Stability against breakup of charges (+3, +2, −1, −2, −2) of masses (∞, 1.5, 1, 1, 1)

Five point charges move in continuous three-dimensional space, with H = Σ pᵢ²/2mᵢ + Σᵢ<ⱼ qᵢqⱼ/rᵢⱼ and ħ = 1. Particles 1 to 5 have charges +3, +2, −1, −2, −2 and masses ∞, 1.5, 1, 1, 1. E is the bottom of the spectrum, with identical particles symmetric in space. Labels such as 13 name groups of particles. Is there a bound state, and by how much?

All bounds are rounded outwards (lower ones down, upper ones up), with T rounded up. Percentages come from the printed numbers and, except the first trial function's, are rounded down.

By the HVZ theorem the continuum starts at the lowest breakup into two fragments. A trial energy proves binding only against lower bounds on those. A fragment with no attraction counts as 0, and a pair with attraction −g/r and ν = 1/mᵢ + 1/mⱼ has −g²/(2ν). Triples are bounded below by a verified local energy (Barta) or by their pairs, and quadruples by a splitting into triples. Upper bounds come from Gaussians or from their own breakups. Rounded outwards:
13: g = 3, ν = 1, energy −4.5
14, 15: g = 6, ν = 1, energy −18
23: g = 2, ν = 5/3, energy −1.2
24, 25: g = 4, ν = 5/3, energy −4.8
123: [−4.5072, −4.5000], not shown to be below its pair 13
124, 125: [−18.0220, −18.0000], not shown to be below its pair 14
134, 135: [−18.7018, −18.6665], at least 3.7% below its pair 14
145: [−23.4948, −23.4444], at least 30% below its pair 14
234, 235: [−4.8066, −4.8000], not shown to be below its pair 24
245: [−5.0494, −5.0187], at least 4.5% below its pair 24
1234, 1235: [−19.2460, −19.2000]
1245: [−27.3725, −25.5845]
1345: [−23.7088, −23.4444]
2345: [−5.4417, −5.0187]

The breakups, up to symmetry, are:
fragments | their charges | energy
1245 + 3 | +1, −1 | [−27.3725, −25.5845]
145 + 23 | −1, +1 | [−24.6948, −24.6444]
134 + 25 | 0, 0 | [−23.5018, −23.4665]
1345 + 2 | −2, +2 | [−23.7088, −23.4444]
234 + 15 | −1, +1 | [−22.8066, −22.8000]
1234 + 5 | +2, −2 | [−19.2460, −19.2000]
124 + 35 | +3, −3 | [−18.0220, −18.0000]
245 + 13 | −2, +2 | [−9.5494, −9.5187]
2345 + 1 | −3, +3 | [−5.4417, −5.0187]
123 + 45 | +4, −4 | [−4.5072, −4.5000]
345 + 12 | −5, +5 | 0
The lowest is 1245 + 3. If the lowest breakup has oppositely charged fragments, their 1/r tail binds them. So it's enough to get below the breakups whose fragments aren't oppositely charged, which lie at or above −23.5018 (134 + 25). The fragments 1245 + 3 already do, so the system is bound whatever a trial function gives.

A first trial function is exp(−Σ aᵢⱼrᵢⱼ²), with a₁₃ = 0.11, a₁₄ = a₁₅ = 5.9, a₂₃ = 0.20, a₂₄ = a₂₅ = 0.24 and the rest zero. Its kinetic energy is (3/2)Σaν ≈ (3/2)(0.11 × 1 + 2 × 5.9 × 1 + 0.20 × 5/3 + 2 × 0.24 × 5/3) ≈ 19.57. Each ⟨1/r⟩ is √(8/(πΩ)), where Ω is the pair's resistance in a network of conductances aᵢⱼ: Ω₁₂ = 1.879, Ω₁₃ = 4.008, Ω₁₄ = Ω₁₅ = 0.1657, Ω₂₃ = 3.462, Ω₂₄ = Ω₂₅ = 1.898, Ω₃₄ = Ω₃₅ = 4.079, Ω₄₅ = 0.3257. The potential energy is 6 × 1.164 − 3 × 0.7971 − 12 × 3.920 − 2 × 0.8576 − 8 × 1.158 + 4 × 0.7901 + 4 × 2.796 ≈ −39.08. The total, about −19.51, is 29% short of −27.3725.

Sums of such Gaussians, symmetrized and with every aᵢⱼ locally optimized as a random search adds terms, under a growing cap on their widths, give in ball arithmetic the upper bounds U. Margins are relative, and rounded down.
Gaussians | U | margin below −27.3725 | below −25.5845 (no proof) | seconds
1 | −22.35 | −18.4% | −12.7% | 0.03
4 | −25.12 | −8.23% | −1.82% | 0.2
12 | −25.86 | −5.53% | 1.07% | 0.7
35 | −26.0857 | −4.71% | 1.95% | 1.8
100 | −26.1506 | −4.47% | 2.21% | 4.9
300 | −26.1632 | −4.42% | 2.26% | 27

The system is bound, as argued above. But U doesn't get below −27.3725, so no least binding energy is proved. A separate splitting of H into triples gives E ≥ −30.391, so the binding energy is at most 4.81.

In the last trial state (⟨1/r⟩ is rounded so as to raise the energy, and ⟨r⟩ is uncertified):
pairs | qᵢqⱼ | ⟨1/r⟩ | ⟨r⟩ | ⟨r⟩ of the pair alone
12 | +6 | 1.5773 | 0.792 | –
13 | −3 | 1.0356 | 1.43 | 0.500
14, 15 | −6 | 4.7089 | 0.344 | 0.250
23 | −2 | 1.0448 | 1.45 | 1.25
24, 25 | −4 | 1.7452 | 0.801 | 0.625
34, 35 | +2 | 0.94430 | 1.48 | –
45 | +4 | 2.5249 | 0.531 | –
Its potential energy is thus V ≤ −52.324, and its kinetic energy is found to be T ≤ 2.3767/m₂ + 0.67452/m₃ + 11.953/m₄ + 11.953/m₅. For other masses the same state, best dilated, gives E ≤ −V²/(4T). That proves binding if it's below each breakup whose fragments don't have opposite charges, since a 1/r tail binds any that do. For a fragment of three or more, lighter particles keep the lower bound, and ones f times as heavy at worst multiply it by f. For example:
change | T | E ≤ | those breakups ≥ | verdict
m₂ × 0.8 | 26.562 | −25.768 | −23.066 (134 + 25) | bound
m₂ × 1.25 | 25.849 | −26.478 | −23.920 (134 + 25) | bound
m₃ × 0.8 | 26.334 | −25.991 | −23.502 (134 + 25) | bound
m₃ × 1.25 | 26.031 | −26.293 | −28.178 (134 + 25) | undecided
m₄ × 0.8 | 29.154 | −23.477 | −23.502 (134 + 25) | undecided
m₄ × 1.25 | 23.775 | −28.788 | −28.178 (134 + 25) | bound
m₄ and m₅ × 0.8 | 32.142 | −21.294 | −22.876 (134 + 25) | undecided
m₄ and m₅ × 1.25 | 21.384 | −32.007 | −28.832 (134 + 25) | bound